Proving Temple's hypothesis for ¹A₁, ³B₂ and ¹B₂ in Be₃¹⁰⁺ (isosceles triangle with apex angle 120°, R = 0.4 bohr)

Two electrons move in the continuum around fixed nuclei: Be(1) and Be(3) are each a distance R from Be(2), at an angle of 120°, where R = 0.4. In atomic units Ĥ = h₁ + h₂ + 1/r₁₂, with h = −∇²/2 − 4/r_Be(1) − 4/r_Be(2) − 4/r_Be(3). Energies omit the nuclear repulsion, 2·16/0.4 + 16/0.693 ≈ 103.09. The point group is C2v, with Be(1) at (0, 0.35, −0.07), Be(2) at (0, 0, 0.13) and Be(3) at (0, −0.35, −0.07). In each of the sectors ¹A₁ (totally symmetric), ³B₂ (transforming like y) and ¹B₂, the levels are E₀ ≤ E₁ ≤ …, with each multiplet counted once. How much repulsion must a bound on E₁ keep for Temple's inequality to bound E₀?

Bounds are rounded outwards (lower ones and ρ down, upper ones up). Gaps and widths come from the printed numbers, and the gaps are rounded up.

For a normalized ψ of K symmetrized correlated Gaussians, λ = ⟨Ĥ⟩ is an upper bound and r = (Ĥ − λ)ψ is the residual. If λ < ρ ≤ E₁, then (Ĥ − E₀)(Ĥ − ρ) ≥ 0, which gives Temple's E₀ ≥ λ − ‖r‖²/(ρ − λ). Even with half its kinetic energy, h is certified to stay above −38. So with T the electrons' kinetic energy and any s > 0, Ĥ + c ≥ (T + s)/2 for c = 76 + s/2. Dividing the product by Ĥ + c discounts the residual's short wavelengths, and gives the weighted bound E₀ ≥ λ − μ(ρ + c)/(ρ − λ) for a certified μ ≥ 2⟨r|(T + s)⁻¹|r⟩. Both norms are rounded up far enough to cover the rounding of λ.

The states of h below −5.5 are counted by the eigenvalues above 1 of its Birman–Schwinger kernel. Expanding that in 1518 Sturmians, with a bound on the rest, shows that eigenvalue number 15 is at most 0.957, so there are only 14: 7×a₁ + 3×b₂ + 3×b₁ + a₂. Gaussian orbitals |i⟩ approximate those, and 6×a₁ + 3×b₂ + a₂ + 3×b₁ more, marked °, allow for correlation. Bounds on their residuals prove h ≥ Σ eᵢ|i⟩⟨i| − 5.5(1 − P), where P projects on all 27. These are the main ones used below, with their radius about the centre of charge, their mean inverse distance from each kind of centre (which shows where they sit) and their e:

orbital | √⟨r²⟩ | ⟨1/r_Be(1)⟩ | ⟨1/r_Be(2)⟩ | e
1a₁ | 0.346 | 2.89 | 4.30 | −28.442
1b₂ | 0.490 | 3.26 | 2.34 | −19.882
2a₁ | 0.561 | 2.13 | 2.79 | −14.905
3a₁ | 0.82 | 1.55 | 1.95 | −11.226
2b₂ | 0.94 | 1.37 | 1.35 | −8.314
3b₂ | 1.1 | 1.26 | 1.13 | −7.949
6a₁ | 1.3 | 1.01 | 1.18 | −6.930
4b₂° | 0.84 | 2.05 | 1.95 | −3.412
5b₂° | 0.89 | 2.60 | 2.02 | −2.655
10a₁° | 0.99 | 1.83 | 2.25 | −2.386
11a₁° | 0.65 | 2.43 | 2.97 | −1.847
13a₁° | 0.57 | 3.34 | 4.09 | 9.018

Without repulsion a configuration has its bare energy, the sum of its e. A state with an electron outside P is only known to lie above −28.442 − 5.5 = −33.942, a ceiling on every bound from these orbitals. Bazley's projection restores part of the repulsion: by Cauchy–Schwarz, 1/r₁₂ is at least the operator that is (Q r₁₂ Q)⁻¹ on a set Q of configurations and 0 elsewhere, so that replacement lowers every level. A bound is set either by an eigenvalue of the matrix inside Q or by something left outside. Q starts from the lowest two configurations. Each later step adds the lowest one outside if that holds the bound down, and otherwise the one that gains most at that step. The first few give a certificate: with their bare energies D on a diagonal and a rounded matrix M ≥ Q r₁₂ Q, completing squares in D + M⁻¹ − x leaves as many negative ones as there are eigenvalues below x. That is done with the exact M⁻¹ and shown rounded, without terms under 0.0005, and rounding M and x can leave it a little below the table's row for the same configurations. The conclusions use each table's last row, and not these short certificates. Each table also shows how far below λ the two bounds on E₀ fall with that ρ, rounded up.

¹A₁ has 13·14/2 (a₁⊗a₁) + 6·7/2 (b₂⊗b₂) + 6·7/2 (b₁⊗b₁) + 2·3/2 (a₂⊗a₂) = 136 configurations. With K = 256 (88 s), λ = −54.0200750, ‖r‖² = 1.96, s = 10, c = 81 and μ = 7.77×10⁻⁶.

added to Q | its bare energy | ρ set by | ρ | ρ − λ | Temple gap | weighted gap
nothing |  | 1a₁ 2a₁ | −43.35 | 10.6700750 | 0.184 | 0.0000275
(1a₁)² | −28.442 − 28.442 = −56.884 | 1a₁ 2a₁ | −43.35 | 10.6700750 | 0.184 | 0.0000275
1a₁ 2a₁ | −28.442 − 14.905 = −43.347 | Q's matrix | −41.52 | 12.5000750 | 0.157 | 0.0000246
1a₁ 6a₁ | −28.442 − 6.930 = −35.372 | Q's matrix | −41.45 | 12.5700750 | 0.156 | 0.0000245
1a₁ 10a₁° | −28.442 − 2.386 = −30.828 | Q's matrix | −41.38 | 12.6400750 | 0.156 | 0.0000244
1a₁ 13a₁° | −28.442 + 9.018 = −19.424 | Q's matrix | −41.36 | 12.6600750 | 0.155 | 0.0000244
1a₁ 11a₁° | −28.442 − 1.847 = −30.289 | Q's matrix | −41.34 | 12.6800750 | 0.155 | 0.0000244
all 136 |  | Q's matrix | −41.14 | 12.8800750 | 0.153 | 0.0000241

Dropping the repulsion already gives ρ > λ. For the first three, with x = −41.455:

rows of M | rows of M⁻¹, to four decimals | diagonal of D + M⁻¹ − x
0.445  −0.058  −0.009 | 2.2810  0.2521  0.0486 | −13.1480
−0.058  0.555  −0.157 | 0.2521  1.8968  0.2428 | 0.0048
−0.009  −0.157  1.236 | 0.0486  0.2428  0.8403 | 6.9233

The quadratic form is about −13.148(v₁ − 0.019v₂ − 0.004v₃)² + 6.923(v₃ + 0.035v₂)² + 0.0011v₂². Outside Q nothing is below (1b₂)² at −39.764, so E₁ ≥ −41.455, against the table's −41.45.

³B₂ has 13·6 (a₁⊗b₂) + 6·2 (b₁⊗a₂) = 90 configurations. With K = 256 (87 s), λ = −46.5765518, ‖r‖² = 2.32, s = 20, c = 86 and μ = 8.28×10⁻⁶.

added to Q | its bare energy | ρ set by | ρ | ρ − λ | Temple gap | weighted gap
nothing |  | 1a₁ 2b₂ | −36.76 | 9.8165518 | 0.237 | 0.0000416
1a₁ 1b₂ | −28.442 − 19.882 = −48.324 | 1a₁ 2b₂ | −36.76 | 9.8165518 | 0.237 | 0.0000416
1a₁ 2b₂ | −28.442 − 8.314 = −36.756 | 1a₁ 3b₂ | −36.40 | 10.1765518 | 0.228 | 0.0000404
1a₁ 3b₂ | −28.442 − 7.949 = −36.391 | Q's matrix | −35.70 | 10.8765518 | 0.214 | 0.0000383
1a₁ 4b₂° | −28.442 − 3.412 = −31.854 | Q's matrix | −35.65 | 10.9265518 | 0.213 | 0.0000382
1a₁ 5b₂° | −28.442 − 2.655 = −31.097 | Q's matrix | −35.62 | 10.9565518 | 0.212 | 0.0000381
1b₂ 11a₁° | −19.882 − 1.847 = −21.729 | Q's matrix | −35.61 | 10.9665518 | 0.212 | 0.0000381
all 90 |  | Q's matrix | −35.58 | 10.9965518 | 0.211 | 0.0000380

Dropping the repulsion already gives ρ > λ. For the first three, with x = −35.692:

rows of M | rows of M⁻¹, to four decimals | diagonal of D + M⁻¹ − x
0.651  −0.030  −0.091 | 1.5553  0.0418  0.1238 | −11.0767
−0.030  0.930  0.063 | 0.0418  1.0805  −0.0573 | 0.0165
−0.091  0.063  1.122 | 0.1238  −0.0573  0.9045 | 0.2055

The quadratic form is about −11.077(v₁ − 0.004v₂ − 0.011v₃)² + 0.207(v₃ − 0.275v₂)² + 0.0011v₂². Outside Q nothing is below 1b₂ 2a₁ at −34.787, so E₁ ≥ −35.692.

¹B₂ has 13·6 (a₁⊗b₂) + 6·2 (b₁⊗a₂) = 90 configurations. With K = 256 (76 s), λ = −45.5206032, ‖r‖² = 1.97, s = 20, c = 86 and μ = 1.37×10⁻⁵.

added to Q | its bare energy | ρ set by | ρ | ρ − λ | Temple gap | weighted gap
nothing |  | 1a₁ 2b₂ | −36.76 | 8.7606032 | 0.225 | 0.0000771
1a₁ 1b₂ | −28.442 − 19.882 = −48.324 | 1a₁ 2b₂ | −36.76 | 8.7606032 | 0.225 | 0.0000771
1a₁ 2b₂ | −28.442 − 8.314 = −36.756 | 1a₁ 3b₂ | −36.40 | 9.1206032 | 0.216 | 0.0000746
1a₁ 3b₂ | −28.442 − 7.949 = −36.391 | Q's matrix | −35.69 | 9.8306032 | 0.201 | 0.0000702
1a₁ 4b₂° | −28.442 − 3.412 = −31.854 | Q's matrix | −35.63 | 9.8906032 | 0.200 | 0.0000698
1a₁ 5b₂° | −28.442 − 2.655 = −31.097 | Q's matrix | −35.60 | 9.9206032 | 0.199 | 0.0000697
1b₂ 3a₁ | −19.882 − 11.226 = −31.108 | Q's matrix | −35.59 | 9.9306032 | 0.199 | 0.0000696
all 90 |  | Q's matrix | −35.55 | 9.9706032 | 0.198 | 0.0000694

Dropping the repulsion already gives ρ > λ. For the first three, with x = −35.683:

rows of M | rows of M⁻¹, to four decimals | diagonal of D + M⁻¹ − x
0.456  −0.029  −0.119 | 2.2584  0.0542  0.2377 | −10.3826
−0.029  0.924  0.065 | 0.0542  1.0880  −0.0576 | 0.0150
−0.119  0.065  1.116 | 0.2377  −0.0576  0.9248 | 0.2168

The quadratic form is about −10.383(v₁ − 0.005v₂ − 0.023v₃)² + 0.222(v₃ − 0.254v₂)² + 0.0010v₂². Outside Q nothing is below 1b₂ 2a₁ at −34.787, so E₁ ≥ −35.683.

Below, E₀ is enclosed by λ and the smallest gap. Separate Ritz calculations bound E₁ from above. The width of E₀'s enclosure is given relative to the ionization energy (the ion's ground energy, from a separate trial function, less this level's upper bound: −28.438 + 54.020 = 25.582 for ¹A₁, −28.438 + 46.576 = 18.138 for ³B₂, −28.438 + 45.520 = 17.082 for ¹B₂).

sector | leading configurations of E₀ → E₁ (uncertified) | E₀ | width | E₁ | E₁ − E₀
¹A₁ | (1a₁)² (over 99%) → 1a₁ 2a₁ (98%) | [−54.0200991, −54.0200750] | 0.000094% | [−41.14, −40.979] | [12.880, 13.042]
³B₂ | 1a₁ 1b₂ (over 99%) → 1a₁ 2b₂ (87%) | [−46.5765898, −46.5765518] | 0.00021% | [−35.58, −35.522] | [10.996, 11.055]
¹B₂ | 1a₁ 1b₂ (over 99%) → 1a₁ 2b₂ (93%) | [−45.5206726, −45.5206032] | 0.00041% | [−35.55, −35.472] | [9.970, 10.049]

The second Ritz value of ψ's Gaussians, −40.914 in ¹A₁, −35.306 in ³B₂ and −35.200 in ¹B₂, is above E₁ and would be a false ρ. The lowest triplet is ³B₂, as the same methods give ³A₁ ≥ −41.642, ³B₁ ≥ −40.011 and ³A₂ ≥ −35.296.